Onsager's lower bound for Th⁹⁺

The thorium ion Th⁹⁺ has 81 electrons and a fixed nucleus, with H = Σᵢ(−½∇ᵢ² − 90/rᵢ) + W (continuum, nonrelativistic, atomic units), where W sums 1/rᵢⱼ over 3240 pairs. Bound its lowest energy E by replacing W with a one-electron potential.

Bounds are rounded outwards (lower ones down, upper ones up). Gaps and percentages come from the printed numbers.

The Hartree–Fock determinant [Xe] 4f¹⁴ 5d¹⁰ 6s² 6p ²P° gives E ≤ −24342. Its repulsion, 8734, is a spherical Hartree energy of 9146 less X = 412 for exchange and self-interaction. Dropping W leaves hydrogenic shells with 2, 8, 18, 32 and 21 electrons, so E ≥ −90²(2/2 + 8/8 + 18/18 + 32/32 + 21/50) = −35802.

Smear each electron into a unit cloud ∝ exp(−|x − xᵢ|²/s²). By Newton's theorem two clouds repel by at most 1/rᵢⱼ, and the 81 clouds minus any screening charge σ have positive Coulomb energy, a square that we drop. If σ is a sum of Gaussians with charges q and radii a,

W ≥ Σᵢu(rᵢ) − D,  u(r) = Σq erf(r/√(a² + s²))/r − 1/(√(2π)s),  D = ΣΣqq′/√(π(a² + a′²)).

The electrons are now independent, so E is at least the sum of the 81 lowest levels of −½∇² − 90/r + u, less D. One Gaussian, with q = 63.6, a = 0.21 and s = 0.057, makes u = 63.6 erf(r/√0.047349)/r − 1/(0.057√(2π)) and D = 63.6²/(0.21√(2π)) ≤ 7684.32. Sturm counts bound the levels from below, per electron: 1s² −3728.06, 2s² −701.25, 2p⁶ −698.03, 3s² −178.87, 3p⁶ −173.19, 3d¹⁰ −161.01, 4s² −59.04, 4p⁶ −54.89, 4d¹⁰ −46.04, 5s² −33.49, 4f¹⁴ −31.84, 5p⁶ −31.79, 5d¹⁰ −28.40, 6s² −23.19, 5f −23.10, so E ≥ −18018.56 − 7684.32 ≥ −25703.

Mean radii run from 0.017 to 1.7, so let each electron take, at each r, the allowed s that makes u largest. Each row refits the parameters (the first four rows start from the later ones), and its gap is measured from −24342.

Gaussians in σ | total charge | allowed widths | E ≥ | gap | gap/X | seconds
1 | 63.6 | 0.057 | −25703 | 1361 | 3.30 | 0.7
5 | 80.61 | 0.044 | −25190 | 848 | 2.06 | 0.9
5 | 80.6 | 0.026, 0.092 | −24896 | 554 | 1.34 | 0.9
5 | 80.7 | 0.02, 0.047, 0.12 | −24823 | 481 | 1.17 | 1
1 | 61.6 | all | −25456 | 1114 | 2.70 | 0.4
2 | 74.2 | all | −24827 | 485 | 1.18 | 0.7
3 | 78.3 | all | −24758 | 416 | 1.01 | 2
4 | 80.3 | all | −24743 | 401 | 0.973 | 2
5 | 80.7 | all | −24741 | 399 | 0.968 | 3

Of the first row's gap, more Gaussians alone remove 38%, free widths alone 18%, and both 71%.

With the single width 0.044, (q, a) = (0.81, 0.045), (5.4, 0.055), (15.1, 0.11), (33.7, 0.28), (25.6, 0.77) gives D ≤ 8653.89 and, per electron, the lower bounds 1s² −3646.54, 2s² −648.33, 2p⁶ −637.71, 3s² −167.69, 3p⁶ −159.16, 3d¹⁰ −139.86, 4s² −49.95, 4p⁶ −45.69, 4d¹⁰ −36.89, 4f¹⁴ −24.21, 5s² −20.31, 5p⁶ −18.66, 5d¹⁰ −15.64, 6s² −13.46, 6p −12.95, so E ≥ −16535.67 − 8653.89 ≥ −25190.

The last row's (q, a) = (1.6, 0.016), (5.5, 0.044), (14.6, 0.11), (33.4, 0.28), (25.6, 0.75) gives D ≤ 9073.27 (the unrounded sum of self-energies near 63.8, 274, 773, 1589, 349 and cross terms near 212, 237, 215, 61.6, 765, 731, 211, 1829, 556, 1205). At a few radii, with one term for each Gaussian and the smeared electron's self-energy last, adding the terms as rounded:

r | best s | u(r) | screened charge 90 − ru
0.01 | 0.012 | 83 + 134 + 148 + 134 + 39 − 33 = 505 | 85.0
0.03 | 0.017 | 50 + 116 + 145 + 134 + 38 − 23 = 460 | 76.2
0.1 | 0.037 | 16.0 + 54.2 + 113.4 + 128.1 + 38.2 − 10.8 = 339.1 | 56.1
0.3 | 0.085 | 5.3 + 18.3 + 48.6 + 95.0 + 36.3 − 4.7 = 198.8 | 30.4
1 | 0.31 | 1.60 + 5.50 + 14.60 + 33.38 + 23.52 − 1.29 = 77.31 | 12.7
3 | 1.2 | 0.53 + 1.83 + 4.86 + 11.13 + 8.51 − 0.33 = 26.53 | 10.4

Its lowest levels, beside those of the bare nucleus:

subshell | electrons | −90²/2n² | level ≥ | running sum
1s | 2 | −4050 | −3560.41 | −7120.82
2s | 2 | −1013 | −623.37 | −8367.56
2p | 6 | −1013 | −604.57 | −11994.98
3s | 2 | −450 | −160.82 | −12316.62
3p | 6 | −450 | −151.31 | −13224.48
3d | 10 | −450 | −133.14 | −14555.88
4s | 2 | −253 | −44.23 | −14644.34
4p | 6 | −253 | −39.78 | −14883.02
4d | 10 | −253 | −31.36 | −15196.62
4f | 14 | −253 | −19.62 | −15471.30
5s | 2 | −162 | −13.29 | −15497.88
5p | 6 | −162 | −11.54 | −15567.12
5d | 10 | −162 | −8.44 | −15651.52
6s | 2 | −113 | −5.41 | −15662.34
5f | 1 | −162 | −4.82 | −15667.16

So E ≥ −15667.16 − 9073.27 ≥ −24741, and the gap of 399 is 1.6% of the upper bound's size and 4.6% of the repulsion. Compared with the determinant, the lowest filling has 1 more in 5f, with 1 fewer in 6p. Deleting each Gaussian in turn, without refitting, costs 65, 370, 1167, 2157 and 403.

Evaluating each step in the determinant splits the gap (uncertified):

source | first row | last row
smearing | 559 | 173
square: clouds about their spherical mean | 314 | 222
square: that mean minus σ | 391 | 2
the rest: orbital relaxation, mesh and rounding | 97 | 2

The hole energy, u minus the potential of σ, stands in for exchange. Per electron:

orbital | ⟨r⟩ | s there | exchange | hole energy | ratio
1s | 0.017 | 0.013 | −31.7 | −48.1 | 1.5
2s | 0.070 | 0.029 | −13.2 | −22.9 | 1.7
2p | 0.059 | 0.025 | −13.2 | −25.5 | 1.9
3s | 0.18 | 0.056 | −6.80 | −12.3 | 1.8
3p | 0.17 | 0.054 | −6.66 | −13.0 | 2.0
3d | 0.14 | 0.046 | −6.52 | −13.7 | 2.1
4s | 0.38 | 0.11 | −3.68 | −6.64 | 1.8
4p | 0.38 | 0.11 | −3.52 | −6.72 | 1.9
4d | 0.37 | 0.10 | −3.25 | −6.70 | 2.1
4f | 0.36 | 0.10 | −2.81 | −6.54 | 2.3
5s | 0.78 | 0.24 | −1.60 | −3.09 | 1.9
5p | 0.82 | 0.25 | −1.44 | −2.97 | 2.1
5d | 0.91 | 0.28 | −1.12 | −2.66 | 2.4
6s | 1.6 | 0.57 | −0.471 | −1.29 | 2.7
6p | 1.7 | 0.61 | −0.460 | −1.18 | 2.6

Summed over the determinant's electrons, hole energies overshoot exchange by 33, 93, 121, 112, 28 and 2.4 in shells n = 1, 2, 3, 4, 5 and 6. The gap is 89 times the 6p orbital's binding energy, 4.47, far too coarse for ionization energies.